Lower bounds from smaller clusters, for charges (+3, −3, +2, −2) of masses (10, 10, 3, 1) in a plane

Four point charges move in a continuous plane, with H = Σ pᵢ²/2mᵢ + Σᵢ<ⱼ qᵢqⱼ/rᵢⱼ and ħ = 1. Particles 1 to 4 have charges +3, −3, +2, −2 and masses 10, 10, 3, 1. E is the bottom of the spectrum, at zero total momentum. Labels such as 12 name groups of particles. Bound E by splitting H.

Bounds are rounded outwards (lower ones down, upper ones up). Gaps, and percentages of them, come from the printed numbers.

If H is split into pieces, E is at least the sum of their ground energies. An attraction −g/r with kinetic energy νk²/2, where the momentum k is conjugate to the separation, has the ground energy −2g²/ν. An isolated pair has ν = 1/mᵢ + 1/mⱼ:
attracting pairs | g | ν | energy alone
12 | 9 | 0.2 | −810
14 | 6 | 1.1 | −65.45
23 | 6 | 13/30 | −166.2
34 | 4 | 4/3 | −24

Drop the repulsions (13, 24) and divide each particle's kinetic energy equally among its attractions. Rounded down, the pairs get ν₁₂ = 0.1; ν₁₄ = 0.55; ν₂₃ = 0.2166; ν₃₄ = 2/3, so E ≥ −2[81/0.1 + 36/0.55 + 36/0.2166 + 16/(2/3)] ≥ −2131.4. Better, particle 1 gives all to 12; 2 gives all to 12; 3 gives all to 23; 4 gives 0.6 to 14 and 0.4 to 34. Then ν₁₂ = 0.2; ν₁₄ = 0.6; ν₂₃ = 1/3; ν₃₄ = 0.4, and E ≥ −2[81/0.2 + 36/0.6 + 36/(1/3) + 16/0.4] = −1226.0.

At zero total momentum p₁ can be eliminated, and any combination Σcₙpₙ with cⱼ − cᵢ = 1 (and c₁ = 0) is conjugate to the separation of i and j. A semidefinite program picks
k₁₂ = p₂ + 0.588p₃ + 0.471p₄, ν₁₂ = 0.1986
k₁₄ = 0.016p₂ + 0.073p₃ + p₄, ν₁₄ = 0.708
k₂₃ = −0.05p₂ + 0.95p₃ + 0.198p₄, ν₂₃ = 0.379
k₃₄ = −0.004p₂ − 0.191p₃ + 0.809p₄, ν₃₄ = 0.505
To three decimals, Σνk² is 0.2p₂² + 0.433p₃² + 1.097p₄² + 0.2p₂·p₃ + 0.199p₂·p₄ + 0.2p₃·p₄, and twice the kinetic energy is 0.2p₂² + 0.433p₃² + 1.1p₄² + 0.2p₂·p₃ + 0.2p₂·p₄ + 0.2p₃·p₄. Unrounded, the latter minus the former is positive semidefinite. So E ≥ −2[81/0.1986 + 36/0.708 + 36/0.379 + 16/0.505] ≥ −1170.8.

A triple can also keep part of a repulsion. Each takes a positive part of the kinetic form, which fixes its three ν (rounded here, with their shares of the isolated values; the rest of each is spent in triples that lack that pair). Its energy is at least inf (hφ)/φ for its Hamiltonian h and any φ > 0 (Barta). Here log φ is a polynomial of 255 terms in compactified distances, and Bernstein expansions verify the infimum. With optimized shares:
124: potential −3.6/r₁₂ − 6/r₁₄ + 6/r₂₄, with ν₁₂ = 0.07996 (40%), ν₁₄ = 0.28804 (26%), ν₂₄ = 0.19795 (18%). Its pair 12 alone would have −324.2, and the triple is above −325.94.
123: potential −5.4/r₁₂ − 6/r₂₃ + 6/r₁₃, with ν₁₂ = 0.1200 (60%), ν₂₃ = 0.2612 (60%), ν₁₃ = 0.1867 (43%). Its pair 12 alone would have −486.0, and the triple is above −488.84.
234: potential −1.12/r₃₄, with ν₂₃ = 0.0267 (6.2%), ν₃₄ = 0.3634 (27%), ν₂₄ = 0.1932 (18%). With one attraction only, the hydrogenic formula in the unrounded ν puts it above −6.91.
134: potential −2.88/r₃₄, with ν₁₄ = 0.4957 (45%), ν₃₄ = 0.9344 (70%), ν₁₃ = 0.0689 (16%). With one attraction only, the hydrogenic formula in the unrounded ν puts it above −17.76.
So E ≥ −325.94 − 488.84 − 6.91 − 17.76 ≥ −839.5.

From above, the separately calculated fragments 12 + 34 give E ≤ −834.0, which 200 correlated Gaussians don't improve. Relative to that energy:
pieces | E ≥ | gap | seconds
pairs, equal shares | −2131.4 | 156% | –
pairs, tuned shares | −1226.0 | 47% | –
pairs, mixed momenta | −1170.8 | 40% | 0.03
triples | −839.5 | 0.66% | 48
Thus −839.5 ≤ E ≤ −834.0, from the row for triples. Triples close 98% of the gap that pairs leave.

The rest is uncertified. The triples' own trial energies add up to −834.7, so up to about 87% of their gap comes from bounding them, and the rest from the splitting. With the repulsions dropped, the best triples would give about −1160. The last column is the loss, relative to |E|, of the best splitting without that triple and its copies.
triple | loss without it
124 | 8.4%
123 | 20%
234 | under 0.5%
134 | under 0.5%